Stability against breakup of a negative biexciton with hole masses 10 and 3 and electron masses 10, 10 and 1 in a plane

Five point charges move in a continuous plane, with H = Σ pᵢ²/2mᵢ + Σᵢ<ⱼ qᵢqⱼ/rᵢⱼ and ħ = 1. Particles 1 to 5 have charges +1, −1, −1, +1, −1 and masses 10, 10, 10, 3, 1. E is the bottom of the spectrum, at zero total momentum, with identical particles symmetric in space. Labels such as 12 name groups of particles. Is there a bound state, and by how much?

All bounds are rounded outwards (lower ones down, upper ones up). Percentages come from the printed numbers and, except the first trial function's, are rounded down.

By the HVZ theorem the continuum starts at the lowest breakup into two fragments. A trial energy proves binding only against lower bounds on those. A fragment with no attraction counts as 0, and a pair with attraction −g/r and ν = 1/mᵢ + 1/mⱼ has −2g²/ν. Triples are bounded below by a verified local energy (Barta) or by their pairs, and quadruples by a splitting into triples. Upper bounds come from Gaussians or from their own breakups. Rounded outwards:
12, 13: g = 1, ν = 0.2, energy −10
15: g = 1, ν = 1.1, energy [−1.8182, −1.8181]
24, 34: g = 1, ν = 13/30, energy [−4.6154, −4.6153]
45: g = 1, ν = 4/3, energy −1.5
123: [−11.3046, −11.2158], at least 12% below its pair 12
124, 134: [−10.0242, −10.0000], not shown to be below its pair 12
125, 135: [−10.0140, −10.0000], not shown to be below its pair 12
145: [−1.9932, −1.9757], at least 8.6% below its pair 15
234: [−5.3774, −5.3460], at least 15% below its pair 24
245, 345: [−4.6244, −4.6153], not shown to be below its pair 24
1234: [−18.5010, −16.0857]
1235: [−11.6462, −11.2158]
1245, 1345: [−12.0166, −11.5077]
2345: [−5.7026, −5.3460]

The breakups, up to symmetry, are:
fragments | their charges | energy
1234 + 5 | 0, −1 | [−18.5010, −16.0857]
245 + 13 | −1, 0 | [−14.6244, −14.6153]
125 + 34 | −1, 0 | [−14.6294, −14.6153]
123 + 45 | −1, 0 | [−12.8046, −12.7158]
1245 + 3 | 0, −1 | [−12.0166, −11.5077]
1235 + 4 | −2, +1 | [−11.6462, −11.2158]
124 + 35 | +1, −2 | [−10.0242, −10.0000]
234 + 15 | −1, 0 | [−7.1956, −7.1641]
2345 + 1 | −2, +1 | [−5.7026, −5.3460]
145 + 23 | +1, −2 | [−1.9932, −1.9757]
235 + 14 | −3, +2 | 0
The lowest is 1234 + 5.

A first trial function is exp(−Σ aᵢⱼrᵢⱼ²), with a₁₂ = a₁₃ = 17, a₁₅ = 0.0087, a₂₄ = a₃₄ = 3.5, a₄₅ = 0.0060 and the rest zero. Its kinetic energy is Σaν ≈ (2 × 17 × 0.2 + 0.0087 × 1.1 + 2 × 3.5 × 13/30 + 0.0060 × 4/3) ≈ 9.85. Each ⟨1/r⟩ is √(2π/Ω), where Ω is the pair's resistance in a network of conductances aᵢⱼ: Ω₁₂ = Ω₁₃ = 0.05380, Ω₁₄ = 0.1722, Ω₁₅ = 68.06, Ω₂₃ = 0.09756, Ω₂₄ = Ω₃₄ = 0.1672, Ω₂₅ = Ω₃₅ = 68.09, Ω₄₅ = 68.09. The potential energy is −2 × 10.81 + 6.041 − 0.3038 + 8.025 − 2 × 6.130 + 2 × 0.3038 − 0.3038 ≈ −19.81. The total, about −9.96, is 46% short of −18.5010.

Sums of such Gaussians, symmetrized and with every aᵢⱼ locally optimized as a random search adds terms, under a growing cap on their widths, give in ball arithmetic the upper bounds U. Margins are relative, and rounded down.
Gaussians | U | margin below −18.5010 | below −16.0857 (no proof) | seconds
1 | −12.05 | −34.9% | −25.1% | 0.07
4 | −14.96 | −19.2% | −7.00% | 0.3
12 | −15.86 | −14.3% | −1.41% | 1.1
35 | −16.0614 | −13.2% | −0.152% | 2.4
100 | −16.0860 | −13.1% | 0.00186% | 6.0
300 | −16.0877 | −13.1% | 0.0124% | 26

The best U is 0.0020 below the fragments' own upper bound, but two upper bounds prove nothing. Binding stays unproved until 1234 + 5 can be shown to lie above −16.0877. A separate splitting of H into triples gives E ≥ −20.008, so the binding energy is at most 3.93.

In the last trial state (⟨1/r⟩ is rounded so as to raise the energy, and ⟨r⟩ is uncertified):
pairs | qᵢqⱼ | ⟨1/r⟩ | ⟨r⟩ | ⟨r⟩ of the pair alone
12, 13 | −1 | 14.494 | 0.157 | 0.100
14 | +1 | 5.7071 | 0.281 | –
15 | −1 | 0.024076 | 65.5 | 0.550
23 | +1 | 6.6548 | 0.230 | –
24, 34 | −1 | 7.7737 | 0.248 | 0.217
25, 35 | +1 | 0.024061 | 65.5 | –
45 | −1 | 0.024113 | 65.5 | 0.667